Freezing one spin at a time: a lower bound for 1,4-dioxin in the Hubbard model

The molecule is C₄H₄O₂, with the SMILES C1=COC=CO1. Its six heavy atoms, numbered in that order, have one π orbital each, and the six bonds are 1–2–3–4–5–6 and 1–6. The Hamiltonian is H = −t Σ hᵢⱼ + Σ εᵢnᵢ + U Σ nᵢ↑nᵢ↓, where hᵢⱼ = Σσ (c†ᵢσ cⱼσ + h.c.) hops along a bond. Here t = 1 and U = 3, so energies are in units of t. The site energy εᵢ is −3.5 on oxygens 3 and 6, and 0 elsewhere.

We bound E₀, the lowest energy of this finite lattice model with eight π electrons, from below using only 6×6 matrices.

Bounds are rounded outwards (lower ones down, upper ones up), unless marked “about”. Gaps and percentages come from the printed numbers.

The Hückel levels are −4.1375, −3.9075, −1, −0.3625, 1 and 1.4075, so eight free electrons close a shell below a gap of 1.3625. Minimizing the one-body part and the interaction separately gives about −12.815. From above, the best determinant found, which breaks spin symmetry with |n↑ − n↓| up to 0.68, gives −10.3893 and a numerical eigenvector of spin 0 over 225 determinants gives E₀ ≤ −10.9700, a correlation energy of 0.5807.

Every multiplet has a state with four electrons of each spin. Write H = H↑ + H↓, where H↑ has the up spins' one-body terms and half of the interaction. The down electrons don't move in H↑ (a Falicov–Kimball model), so its minimum is found by freezing them on four atoms, raising those by 1.5, and filling the lowest four levels. H↓ has the same minimum. There are 15 patterns, in 6 symmetry classes, and all were bounded in interval arithmetic in <0.01 s. A bond is cut if just one of its ends holds a frozen electron.

frozen on | equivalent patterns | bonds cut | moving electrons there | energy ≥
{1, 2, 4, 5} | 1 | 4 | 2.05 | −6.3167
{1, 2, 3, 4} | 4 | 2 | 2.19 | −5.9041
{1, 2, 3, 5} | 4 | 4 | 2.23 | −5.8688
{1, 3, 4, 6} | 2 | 4 | 2.36 | −5.4739
{2, 3, 4, 6} | 2 | 4 | 2.38 | −5.4495
{1, 2, 3, 6} | 2 | 2 | 2.93 | −4.9873

With {1, 2, 4, 5} frozen, the filled levels are −3.949, −3.817, 0.500 and 0.949, and the next is 2.500. No pattern cuts more than its four bonds. Before rounding, the filled levels add up to the table's first energy, so E₀ ≥ 2×(−6.3167) = −12.6334. That closes 10% of the distance from −12.815 to the upper bound and leaves 286% of the correlation energy.

Nothing yet makes the frozen and the moving electrons share one density, as the two spins do at Sᶻ = 0 in any multiplet. Adding Σ wᵢ(nᵢ↑ − nᵢ↓) to H↑ and subtracting it from H↓ leaves H unchanged, and keeps the halves mirror images. A moving electron now pays wᵢ and a frozen one −wᵢ. The table gives mean densities per spin and atom for the pattern above, each rounded on its own, and tuned values of w, with w₁ = 0.

equivalent atoms | frozen | moving | trial state | w
1, 2, 4, 5 | 1 | 0.51 | 0.53 | 0
3, 6 | 0 | 0.98 | 0.95 | 0.42

lowest patterns now | bonds cut | filled levels' sum ≥ | Σw over the pattern | energy ≥
{1, 3, 4, 6} | 4 | −4.6818 | 0.84 | −5.5218
{1, 2, 3, 4} | 2 | −5.0997 | 0.42 | −5.5197
{1, 2, 4, 5} | 4 | −5.4980 | 0 | −5.4980
{2, 3, 4, 6} | 4 | −4.6513 | 0.84 | −5.4913
{1, 2, 3, 5} | 4 | −5.0583 | 0.42 | −5.4783
{1, 2, 3, 6} | 2 | −4.1974 | 0.84 | −5.0374

So E₀ ≥ 2×(−5.5218) = −11.0436, and the gap shrinks by 96%, to 13% of the correlation energy. For other electron numbers N the same steps give:

U | N | a lowest pattern at w = 0 | bonds cut | E₀ ≥ | with tuned w | E₀ ≤ (determinant)
3 | 6 | {1, 2, 4} | 4 | −16.221 | −13.239 | −12.606
3 | 10 | {1, 2, 3, 4, 5} | 2 | −4.728 | −4.579 | −4.480